Effective mass along ∇x from the ground state's density, in a body-centred cubic lattice with space group Im3̄m

In the infinite continuum, H = −∇² + (∇²√ρ)/√ρ has ground state √ρ, where

ρ = 1 + 0.4 C₁ + 0.15 C₂
C₁ = cos 2x cos y cos z + cyclic
C₂ = cos(2x + 2y) + cos(2x − 2y) + cyclic

For small k along ∇x the lowest band is φ|k|². Bound φ = m/m*, which is also a mean-field condensate's superfluid fraction at this density. “+ cyclic” adds the two images, under x → y → z → x, of all the terms before it in its sum.

Bounds are rounded outwards (lower ones down, upper ones up). Percentages come from the printed numbers.

For periodic u, the state √ρ exp(iκ(x + u)) has energy κ²J, where J = ⟨ρ|∇(x + u)|²⟩ is a mean over the cell. The best u is exact to order κ², so φ = min J. Subdivision and a term-by-term estimate prove 0.21 ≤ ρ ≤ 3.1, so φ ≥ 0.21. By Cauchy–Schwarz, any conserved current also gives a lower bound. A uniform one gives φ ≥ 1/⟨1/ρ⟩ ≥ 0.85, and straight streamlines (Leggett) the mean of each line's harmonic mean, φ ≥ 0.88. At fixed x, ρ averages to 1, so no u(x) improves on φ ≤ 1.

Any u has a residual r = ∇·ρ∇(x + u), and correcting it would lower J by exactly ⟨r (−∇·ρ∇)⁻¹ r⟩. Replacing ρ there by its extremes puts the minimum between J − R/0.21 and J − R/3.1, where R = ⟨r (−∇²)⁻¹ r⟩. These 24 waves are needed, with −∇²f = tf:

wave | t | mean square
f₁ = sin 2x cos y cos z | 6 | 1/8
f₂ = sin x cos 2y cos z + sin x cos y cos 2z | 6 | 1/4
f₃ = sin 2x cos 2y + sin 2x cos 2z | 8 | 1/2
f₄ = sin x cos y + sin x cos z | 2 | 1/2
f₅ = sin 2x | 4 | 1/2
f₆ = sin 3x cos y + sin 3x cos z | 10 | 1/2
f₇ = sin x cos 3y + sin x cos 3z | 10 | 1/2
f₈ = sin 3x cos 2y cos z + sin 3x cos y cos 2z | 14 | 1/4
f₉ = sin 2x cos 3y cos z + sin 2x cos y cos 3z | 14 | 1/4
f₁₀ = sin x cos 3y cos 2z + sin x cos 2y cos 3z | 14 | 1/4
f₁₁ = sin 4x | 16 | 1/2
f₁₂ = sin 4x cos y cos z | 18 | 1/8
f₁₃ = sin 3x cos 3y + sin 3x cos 3z | 18 | 1/2
f₁₄ = sin x cos 4y cos z + sin x cos y cos 4z | 18 | 1/4
f₁₅ = sin 4x cos 2y + sin 4x cos 2z | 20 | 1/2
f₁₆ = sin 2x cos 4y + sin 2x cos 4z | 20 | 1/2
f₁₇ = sin 3x cos 3y cos 2z + sin 3x cos 2y cos 3z | 22 | 1/4
f₁₈ = sin 2x cos 3y cos 3z | 22 | 1/8
f₁₉ = sin 4x cos 2y cos 2z | 24 | 1/8
f₂₀ = sin 2x cos 4y cos 2z + sin 2x cos 2y cos 4z | 24 | 1/4
f₂₁ = sin 4x cos 3y cos z + sin 4x cos y cos 3z | 26 | 1/4
f₂₂ = sin 3x cos 4y cos z + sin 3x cos y cos 4z | 26 | 1/4
f₂₃ = sin x cos 4y cos 3z + sin x cos 3y cos 4z | 26 | 1/4
f₂₄ = sin 4x cos 4y + sin 4x cos 4z | 32 | 1/2

∇x·∇C₁ = −2 f₁ − f₂ and ∇x·∇C₂ = −4 f₃. So u = 0 has r = −0.8 f₁ − 0.4 f₂ − 0.6 f₃ and R = 0.8²×(1/8)/6 + 0.4²×(1/4)/6 + 0.6²×(1/2)/8 ≈ 0.04250, giving 0.797 ≤ φ ≤ 0.987, which gains nothing from below. Next vary u in f₁, f₂ and f₃.

−∇·(C₁∇f₁) = (3/8) f₂ + (1/8) f₄ + (5/8) f₆ + (5/8) f₇ + (7/8) f₈ + (7/8) f₁₀ + f₁₁ + (9/8) f₁₃ + (5/4) f₁₅ + (11/8) f₁₇ + (3/2) f₁₉
−∇·(C₂∇f₁) = f₁ + 3 f₉ + 8 f₁₂ + 5 f₁₈ + 6 f₂₁
−∇·(C₁∇f₂) = (3/4) f₁ − (3/8) f₂ + (1/2) f₃ − (1/8) f₄ + (1/2) f₅ + (5/8) f₆ − (5/8) f₇ + (7/8) f₈ + (7/4) f₉ − (7/8) f₁₀ + (9/8) f₁₃ + (5/4) f₁₆ + (11/8) f₁₇ + (11/4) f₁₈ + (3/2) f₂₀
−∇·(C₂∇f₂) = −f₂ + 2 f₆ + 2 f₇ + 3 f₈ − 3 f₁₀ + 5 f₁₇ + 6 f₂₂ + 6 f₂₃
−∇·(C₁∇f₃) = f₂ + (1/2) f₄ + (3/2) f₆ + 2 f₈ + 2 f₁₀ + 5 f₁₂ + (5/2) f₁₄ + 3 f₁₇ + (7/2) f₂₁ + (7/2) f₂₂
−∇·(C₂∇f₃) = 4 f₃ + 8 f₁₁ + 24 f₁₉ + 12 f₂₀ + 8 f₂₄

With coefficients c₁, c₂ and c₃, J = 1 + 0.2 c₁ + 0.2 c₂ + 0.6 c₃ + 0.76875 c₁² + 0.075 c₁c₂ + 1.425 c₂² + 0.2 c₂c₃ + 4.3 c₃². Near its minimum, u = −0.13 f₁ − 0.06 f₂ − 0.07 f₃ has J ≈ 0.9606 and
r = 0.0175 f₁ − 0.0105 f₂ + 0.014 f₃ + 0.0175 f₄ + 0.012 f₅ + 0.1075 f₆ + 0.0355 f₇ + 0.1495 f₈ + 0.1005 f₉ + 0.0535 f₁₀ + 0.136 f₁₁ + 0.296 f₁₂ + 0.0855 f₁₃ + 0.07 f₁₄ + 0.065 f₁₅ + 0.03 f₁₆ + 0.2335 f₁₇ + 0.1635 f₁₈ + 0.33 f₁₉ + 0.162 f₂₀ + 0.215 f₂₁ + 0.152 f₂₂ + 0.054 f₂₃ + 0.084 f₂₄.
Then R ≈ 0.00539 (its largest parts being 11% from f₁₇, 11% from f₁₂ and 11% from f₁₁), so 0.934 ≤ φ ≤ 0.959. The best u has the symmetry of ∇x·∇ρ, and all such waves up to a cutoff give:

symmetrized waves in u | J ≤ | φ ≥ | φ ≤ | width/(1 − φ) | time
5 with t ≤ 8 | 0.961 | 0.936 | 0.959 | 52% | 2 ms
11 with t ≤ 14 | 0.960 | 0.944 | 0.959 | 34% | 1 ms
26 with t ≤ 26 | 0.9567 | 0.9530 | 0.9564 | 7.7% | 3 ms
59 with t ≤ 50 | 0.95598 | 0.95542 | 0.95594 | 1.2% | 3 ms
137 with t ≤ 90 | 0.955846 | 0.955782 | 0.955841 | 0.13% | 4 ms
307 with t ≤ 162 | 0.9558290 | 0.9558235 | 0.9558287 | 0.012% | 9 ms
614 with t ≤ 262 | 0.95582751 | 0.95582705 | 0.95582748 | 0.00097% | 24 ms

So 1.04621390 ≤ m*/m ≤ 1.04621438. Second order in ρ − 1 gives 1 − 0.04250, which is provably too high, by about 3.8% of 1 − φ.

Changing the modulation gives:

ρ | second order | certified φ
1 + 0.2 C₁ + 0.075 C₂ | 0.9894 | [0.9894, 0.9895]
1 + 0.15 C₂ | 0.9775 | [0.9783, 0.9784]
1 + 0.4 C₁ | 0.9800 | [0.9795, 0.9796]